Temple's bound for H₄³⁺ as a piece of the simple cubic lattice

Nuclei 1–4, each of charge 1, are fixed at (0,1,0), (1,0,0), (1,1,0) and (1,1,1), in units of 2. An electron in ℝ³, at distances r₁, …, r₄ from them, has H = −½Δ − 1/r₁ − 1/r₂ − 1/r₃ − 1/r₄ in atomic units. We enclose its ground energy E from a trial function's mean ⟨H⟩ and variance σ².

Bounds are rounded outwards (lower ones down, upper ones up), and gaps come from the printed numbers. Each basis's ⟨H⟩ and Eckart's numerator are rounded up, and ρ and Eckart's denominator down.

The point group C₃v makes the sites within {1,2,4} equivalent. The distances, which the sums use unrounded, are
site | to 1 | to 2 | to 3 | to 4 | others' charge/distance, summed | ⟨H⟩ in its 1s orbital
1 | 0 | 2.83 | 2 | 2.83 | 1.21 | −1.67
3 | 2 | 2 | 0 | 2 | 1.50 | −1.92

The ground state has no node, so the group leaves it unchanged, and all trial functions below are invariant too. If ρ is at most the next level of that symmetry, then ⟨(H−E)(H−ρ)⟩ ≥ 0, so E ≥ ⟨H⟩ − σ²/(ρ − ⟨H⟩) once ⟨H⟩ < ρ. Birman–Schwinger with N Sturmian shells on each of the 4 sites and a bounded tail certifies these floors under the first three such levels:
N | lowest | second | third | time
2 | −2.32 | −1.88 | −1.30 | 10 ms
4 | −2.13 | −1.42 | −1.02 | 10 ms
6 | −2.11 | −1.38 | −0.993 | 20 ms
8 | −2.11 | −1.37 | −0.989 | 50 ms
12 | −2.11 | −1.37 | −0.988 | 0.2 s
17 | −2.102 | −1.364 | −0.9871 | 3.1 s
So take ρ = −1.37.

As a first trial function u, add up
4e^(−0.6rᵢ²) + 2e^(−4rᵢ²) for i = 1,2,4;
10e^(−0.6r₃²) + 5e^(−4r₃²).
With T = −½Δ and V = T − H, normalized u has ⟨T⟩ = 0.715, ⟨V⟩ = 2.761, ‖Tu‖² = 1.454, 2⟨Tu,Vu⟩ = 5.722 and ⟨V²⟩ = 8.892. So ⟨H⟩ is in [−2.047, −2.046] and σ² = ‖Hu‖² − ⟨H⟩² ≈ 1.454 − 5.722 + 8.892 − 4.187, from unrounded integrals, is at most 0.438, which gives E ≥ −2.047 − 0.438/0.676 ≥ −2.70.

Now give each site Gaussians with exponents 0.03×2.5ʲ, j = 0–31 for s, 1–10 for p, 1–6 for d and 2–4 for f, and keep their combinations of that symmetry; the interval integrals take 2.3 s. Temple uses the Ritz vector, and Lehmann's bound is Temple's maximized over the basis, which grows in j or in angular momentum, whichever gives the smaller σ². The split is the percentage of σ² within 0.1 of a site, from 0.1 to 1, and beyond 1 (uncertified).
basis | size | ⟨H⟩ | σ² ≤ | split | Temple | Lehmann | its gap/(−E)
s, j≤3 | 8 | −2.019 | 0.501 | 33/52/15 | −2.80 | −2.68 | 31%
s, j≤6 | 14 | −2.064 | 0.314 | 69/20/11 | −2.52 | −2.44 | 18%
s, j≤10 | 22 | −2.066 | 0.114 | 44/25/31 | −2.23 | −2.21 | 6.9%
sp, j≤10 | 52 | −2.0998 | 0.0488 | 94/3/3 | −2.167 | −2.162 | 3.0%
sp, j≤15 | 62 | −2.09981 | 0.00748 | 64/13/23 | −2.1101 | −2.1094 | 0.46%
sp, j≤20 | 72 | −2.09981 | 0.00320 | 16/30/54 | −2.1042 | −2.1032 | 0.16%
spd, j≤20 | 96 | −2.100501 | 0.000599 | 81/10/9 | −2.10133 | −2.10129 | 0.038%
spd, j≤25 | 106 | −2.100501 | 0.000170 | 34/36/30 | −2.10074 | −2.10070 | 0.0095%
spdf, j≤25 | 124 | −2.1005110 | 8.02×10⁻⁵ | 66/19/15 | −2.100621 | −2.100606 | 0.0045%
spdf, j≤31 | 136 | −2.1005110 | 3.38×10⁻⁵ | 20/44/36 | −2.100558 | −2.100544 | 0.0016%
In the last row Temple's bound is 3.38×10⁻⁵/0.731 ≈ 4.6×10⁻⁵ under ⟨H⟩, and beats the Sturmian floor −2.102.

Raising the top exponent from 286 to 27940 divides σ² by 6.5 and lifts Temple's bound by 0.057, while the unrounded ⟨H⟩ moves by 6×10⁻⁶. A missing cusp costs variance in proportion to (charge × ψ)² at the site. The best ψ has |ψ| = 0.25 at {1,2,4} and |ψ| = 0.51 at {3}, which, counting every site, predicts shares of 42% and 58%; within 0.1 of the sites, the row sp, j≤10 has 42% and 58%.

Leaving out some of the 136 functions moves the two unrounded bounds as follows:
left out | ⟨H⟩ rises by | Lehmann falls by
j>10 | 6.0×10⁻⁶ | 0.057
exponents up to 0.075 | 4.0×10⁻⁷ | 2.4×10⁻⁶
p | 0.0022 | 0.013
d | 0.00052 | 0.0013
f | 9.3×10⁻⁶ | 9.0×10⁻⁵
those on {1,2,4} | 0.033 | 0.036
those on {3} | 0.026 | 0.022

With ρ = −1.88 from N = 2, Temple's last gap would be 0.00015 in place of 4.6×10⁻⁵. Ignoring symmetry, ρ couldn't exceed the first excited level, about −1.525 (uncertified), which would widen the gap at least 1.2-fold. Lehmann's method with two levels under ρ = −0.988 gives E ≥ −2.100533. Its floor for the second level of this symmetry, with the second Ritz value, puts that level in [−1.363129, −1.363056], which is [0.737382, 0.737477] above E. By Eckart's inequality, at most (⟨H⟩ − E)/(ρ − E) ≤ 2.2×10⁻⁵/0.730 ≤ 3.1×10⁻⁵ of the last Ritz vector's squared norm lies outside the true state. Altogether −2.100533 ≤ E ≤ −2.100511.